A lower bound from overlapping impurity models for a 12-site piece of the triangular lattice in the Hubbard model

The sites, with one orbital each, lie on a triangular grid:

   1
 2   3   4   5   6   7
       8   9      10
            11  12

The 17 nearest-neighbour bonds are 1–2–…–7, 8–9, 11–12, 1–3, 3–8, 4–8, 4–9, 5–9, 6–10, 7–10, 9–11 and 10–12. The Hamiltonian is H = −t Σ hᵢⱼ + U Σ nᵢ↑nᵢ↓, where hᵢⱼ = Σσ (c†ᵢσ cⱼσ + h.c.) hops along a bond. Here t = −1 and U = 4, so energies are in units of |t|.

We bound E₀, the lowest energy of this finite lattice model with 13 electrons, by writing H as small impurity models plus free electrons.

Bounds are rounded outwards (lower ones down, upper ones up). Gaps and their percentages come from the printed numbers.

The one-electron levels are −2.157, −1.862, −1.531, −1 (three times), −0.315, 0.361, 1.181, 1.785, 2.326 and 3.212, so 13 free electrons leave an open shell, with one in the orbital at −0.315. The best determinant found gives −4.322 and a Lanczos vector of spin 1/2 over 731,808 determinants gives E₀ ≤ −6.039. The difference, 1.717, serves as the correlation energy.

Let P be the spin-summed density matrix of free electrons at a temperature τ. For τ = 1, the best of seven tried for single sites, the chemical potential is 0.12 and the occupations, each rounded from its full value, are 1.81, 1.76, 1.68, 1.51 (×3), 1.22, 0.88, 0.52, 0.32, 0.20 and 0.09. In P, site i is tied to just one other orbital, its bath fᵢ ∝ Σ Pᵢⱼcⱼ over j ≠ i. Since 4n↑n↓ = 2(n − 1)² + 2(n − 1), we take from H, for each site, the two-orbital piece 2(nᵢ − 1)² − vΣσ(c†ᵢσfᵢσ + h.c.) + a(nᵢ − 1) + b(Σσ f†ᵢσfᵢσ − 1), with fᵢ normalized. What remains has no interaction, and the lowest energies of all the parts add up to a lower bound, although the fᵢ overlap. A piece's lowest energy is taken over all electron numbers. Below, fᵢ is row i of 100P, rounded and without its smallest entries, for the first of the equivalent sites; v, a and b are tuned; and the slack is the piece's mean in the symmetry-averaged trial state less its bound.

sites | fᵢ ∝ | v | a | b | energy ≥ | slack
1, 2 | −42c₂ − 38c₃ + 4c₉ + 3c₄ + 3c₈ | 0.54 | −0.41 | 0.37 | −0.5136 | 0.097
3 | −38c₁ − 38c₂ − 34c₈ − 32c₄ + 4c₅ + 4c₁₁ + 3c₉ + 2c₆ | 0.69 | −0.31 | 0.61 | −0.7721 | 0.189
4 | −36c₈ − 34c₅ − 33c₉ − 32c₃ + 3c₁ + 3c₂ + 3c₁₁ + 2c₇ + 2c₁₀ + 2c₁₂ | 0.68 | −0.25 | 0.6 | −0.7540 | 0.204
5 | −37c₆ − 34c₄ − 34c₉ + 5c₁₂ + 4c₃ + 4c₈ | 0.59 | 0.03 | 0.33 | −0.5531 | 0.176
6 | −39c₇ − 37c₅ − 37c₁₀ + 4c₈ + 4c₁₁ + 2c₃ | 0.64 | −0.24 | 0.23 | −0.6408 | 0.168
7 | −39c₆ − 39c₁₀ + 2c₄ + 2c₉ + 2c₁₁ | 0.59 | −0.05 | 0.43 | −0.5633 | 0.143
8 | −36c₄ − 34c₃ − 32c₉ + 4c₅ + 4c₆ + 3c₁ + 3c₂ + 2c₁₂ | 0.59 | −0.19 | 0.46 | −0.5855 | 0.189
9 | −37c₁₁ − 34c₅ − 33c₄ − 32c₈ + 4c₁ + 4c₂ + 4c₁₀ + 3c₃ + 2c₇ | 0.58 | −0.23 | 0.37 | −0.5570 | 0.186
10 | −39c₇ − 38c₁₂ − 37c₆ + 4c₉ + 2c₄ | 0.59 | −0.21 | 0.25 | −0.5617 | 0.163
11 | −41c₁₂ − 37c₉ + 4c₃ + 4c₆ + 3c₄ + 2c₇ | 0.6 | −0.12 | 0.21 | −0.5698 | 0.136
12 | −41c₁₁ − 38c₁₀ + 5c₅ + 2c₄ + 2c₈ | 0.5 | 0.07 | 0.27 | −0.4167 | 0.142

The 12 pieces add up to at least −7.0012. H's one-body matrix less theirs has eigenvalues e = −1.077, −0.820, −0.619, −0.196, −0.106, 0.003, 0.005, 0.007, 0.008, 0.015, 0.168 and 0.432, and the remainder is Σ e(n − 1) over those orbitals, plus (U/2)(13 − 12) = 2. With 13 electrons Σ e(n − 1) is at least −3.446, so E₀ ≥ 2 − 3.446 − 7.0012 = −8.4472. The 12 pieces' slacks add up to 1.890, which is 78% of the 2.4082 between this and the upper bound.

With P unrounded, τ sets how far the baths reach. A piece can also be a bond with its baths (orthogonalized to it and each other), any one-body terms and tuned shares of U. Each bound is found and verified in about 0.2 s for sites and 1.7 s for bonds, and gaps are shares of the correlation energy.

τ | neighbours' share of Σ Pᵢⱼ², i ≠ j | E₀ ≥ from 12 sites | gap | E₀ ≥ from 17 bonds | gap
0.1 | 88% | −9.140 | 181% | −7.309 | 74%
0.2 | 89% | −9.022 | 174% | −7.310 | 74%
0.3 | 92% | −8.789 | 160% | −7.290 | 73%
0.5 | 95% | −8.482 | 142% | −7.205 | 68%
0.7 | 98% | −8.428 | 139% | −7.121 | 63%
1 | 99% | −8.410 | 138% | −7.042 | 58%
2 | 99.9% | −8.499 | 143% | −7.055 | 59%

Without baths, the bounds and gaps are −13.328 (425%) for sites, −11.330 (308%) for bonds, −8.680 (154%) for triples and −7.441 (82%) for connected sets of four. At best, −7.042 ≤ E₀ ≤ −6.039. At other U, the best of those temperatures give:

U | best determinant | E₀ ≤ | τ | E₀ ≥ from sites | gap | τ | E₀ ≥ from bonds | gap
0.5 | −15.6492 | −15.6888 | 0.3 | −15.9801 | 736% | 0.1 | −15.7589 | 177%
1 | −13.891 | −14.049 | 0.5 | −14.630 | 368% | 0.1 | −14.236 | 118%
2 | −10.400 | −11.034 | 0.7 | −12.225 | 188% | 0.1 | −11.530 | 78%
8 | 2.773 | 0.932 | 2 | −2.532 | 188% | 2 | −0.578 | 82%